Order of two Bloch levels at Γ in a body-centred cubic lattice with space group I4₁32

A particle in the infinite continuum has H = −∇² + V, with

V = −0.6 C₁
C₁ = sin(x + y) + sin(x − y) + cyclic

Lengths are in units of a/2π and energies of (2πħ/a)²/2m, for a cube of side a. Reciprocal vectors G = (h, j, l) have integer entries with h + j + l even, and |G|² = h² + j² + l².

At Bloch vector k = (0, 0, 0), sector A is even under (x, y, z) → (y + π/2, −x + π/2, z + 3π/2), and odd under (x, −y, −z + π). Sector B is odd under (−z + π/2, −y + π/2, −x + π/2) and (z + 3π/2, y + π/2, −x + π/2). Bound their lowest levels, E_A and E_B, and Δ = E_B − E_A. “+ cyclic” adds the two images, under x → y → z → x, of all the terms before it in its sum.

Bounds are rounded outwards (lower ones down, upper ones up). Percentages and bounds on Δ come from the printed numbers.

Term by term V ≥ −(0.6×6) = −3.6, and subdividing the cell proves V ≥ v = −1.81.

Sector A has symmetrized waves of kinetic energy 2, 6, 6, …, of which eight are needed.

function | kinetic energy t | mean square
f₁ = cos x cos z − sin y sin z | 2 | 1/2
f₂ = cos 2x sin y sin z + cos x cos 2y cos z | 6 | 1/4
f₃ = sin 2x cos y cos z − sin x sin 2y sin z | 6 | 1/4
f₄ = cos x sin y cos 2z | 6 | 1/8
f₅ = cos 2x sin 2z + cos 2y sin 2z | 8 | 1/2
f₆ = cos x cos 3z + sin y sin 3z | 10 | 1/2
f₇ = sin 2x sin 2y cos 2z | 12 | 1/8
f₈ = cos 2x sin y sin 3z − cos x cos 2y cos 3z | 14 | 1/4

C₁f₁ = f₃ + 2 f₄ + (1/2) f₅
Vf₁ = −0.6 f₃ − 1.2 f₄ − 0.3 f₅
C₁f₄ = (1/2) f₁ − (1/2) f₂ + (1/2) f₆ + (1/2) f₇ + (1/2) f₈
Vf₄ = −0.3 f₁ + 0.3 f₂ − 0.3 f₆ − 0.3 f₇ − 0.3 f₈

So f₁ has energy θ = 2, and squared couplings (after normalization) w₃ = 0.6²/2 = 0.18, w₄ = 1.2²/4 = 0.36 and w₅ = 0.3² = 0.09. Orthogonal to f₁ and f₄, H ≥ t + v ≥ 6 − 1.81 = 4.19. So E = 1.814 is a lower bound if the Schur complement of H − E on f₁ and f₄ is nonnegative. Each other function lowers that by at most the product of its couplings over t + v − E, which leaves 1/2 × [[a, b], [b, c]], with
a = 0.186 − 0.18/2.376 − 0.09/4.376 ≥ 0.0896
c = 1.0465 − 0.045/2.376 − 0.09/6.376 − 0.0225/8.376 − 0.045/10.376 ≥ 1.0064
b = −0.3
As a > 0 and ac ≥ b², E_A ≥ 1.814. From above, f₁ + u f₄ has energy (2 − 0.6 u + 1.5 u²)/(1 + 0.25 u²), and u = 0.29 gives E_A ≤ 1.912.

Sector B starts at t = 2, 4, 4, …, of which seven are needed.

function | t | mean square
g₁ = sin x cos y − sin y cos z | 2 | 1/2
g₂ = cos 2x + cos 2z | 4 | 1
g₃ = cos 2y | 4 | 1/2
g₄ = sin 2x cos y sin z − cos x sin y sin 2z | 6 | 1/4
g₅ = cos x cos 2y sin z | 6 | 1/8
g₆ = cos 2x cos 2y − cos 2y cos 2z | 8 | 1/2
g₇ = sin x cos 3y + sin 3y cos z | 10 | 1/2

C₁g₁ = −(1/2) g₂ + g₃ + g₄ − (1/2) g₆
Vg₁ = 0.3 g₂ − 0.6 g₃ − 0.6 g₄ + 0.3 g₆
C₁g₃ = g₁ + 2 g₅ + g₇
Vg₃ = −0.6 g₁ − 1.2 g₅ − 0.6 g₇

Here θ = 2, and w₂ = 0.3²×2 = 0.18, w₃ = 0.6² = 0.36, w₄ = 0.6²/2 = 0.18 and w₆ = 0.3² = 0.09. Keeping g₁ and g₃, with E = 1.498 below 4 − 1.81:
a = 0.502 − 0.18/0.692 − 0.18/2.692 − 0.09/4.692 ≥ 0.1558
c = 2.502 − 0.36/2.692 − 0.36/6.692 ≥ 2.3144
b = −0.6
As a > 0 and ac ≥ b², E_B ≥ 1.498. From above, g₁ + u g₃ has energy (2 − 1.2 u + 4 u²)/(1 + u²), and u = 0.28 gives E_B ≤ 1.834.

So far −0.414 ≤ Δ ≤ 0.02, which leaves the order open. Now let P project on a sector's n functions of least kinetic energy, listed above or not. Ritz's upper bound ignores the rest. Schur's lower bound keeps the couplings to them, but lowers V to −1.81 among them. Aronszajn's lowers W = V + 1.81 ≥ 0 to WP(PWP)⁻¹PW, and also bounds the second level, which Temple's inequality needs.

sector | n | Ritz (upper) | Schur | Aronszajn | Temple | (upper − best lower)/splitting | time
A | 1 | 2.00 | 1.75 | 1.78 | 1.71 | 137% | 4 ms
A | 4 | 1.870 | 1.846 | 1.847 | 1.837 | 14% | 4 ms
A | 9 | 1.85359 | 1.85257 | 1.85261 | 1.85062 | 0.61% | 4 ms
A | 20 | 1.8527332 | 1.8527267 | 1.8527269 | 1.8527000 | 0.0039% | 5 ms
A | 44 | 1.85272731 | 1.85272729 | 1.85272729 | 1.85272724 | 1.2×10⁻⁵% | 7 ms
B | 1 | 2.00 | 1.30 | 1.44 | −2.27 | 350% | 4 ms
B | 3 | 1.760 | 1.657 | 1.666 | 1.582 | 59% | 4 ms
B | 7 | 1.6985 | 1.6912 | 1.6916 | 1.6753 | 4.3% | 4 ms
B | 17 | 1.692739 | 1.692708 | 1.692708 | 1.692523 | 0.019% | 4 ms
B | 40 | 1.69271137 | 1.69271134 | 1.69271134 | 1.69271116 | 1.9×10⁻⁵% | 7 ms

Hence −0.16001597 ≤ Δ ≤ −0.16001592, and B is lower. Among all the levels at this k (uncertified), E_A is shared by bands 7 to 9 and E_B is shared by bands 5 and 6.

First-order perturbation theory gives Δ = 0, missing the splitting. Second order gives 2 − 0.54/4 − 0.09/6 ≈ 1.8500 for A, which is provably too low, by about 1.7% of |Δ|. For B it gives 2 − 0.54/2 − 0.18/4 − 0.09/6 ≈ 1.6700, which is provably too low, by about 14% of |Δ|.

Against E_B ≈ 1.69271, at n = 7 the Ritz value, 1.69845, is 0.00574 too high and the Schur bound, 1.69120, is 0.00151 too low. The omitted part of the state has mean kinetic energy 10.2 and mean potential −0.1 (uncertified), where the bound assumes −1.81. Giving every omitted function the least of their kinetic energies, 10, makes the Schur bound 1.69096, which multiplies its error by 1.2. Using the floor −3.6 instead makes the Schur bound 1.68844, which multiplies its error by 2.8.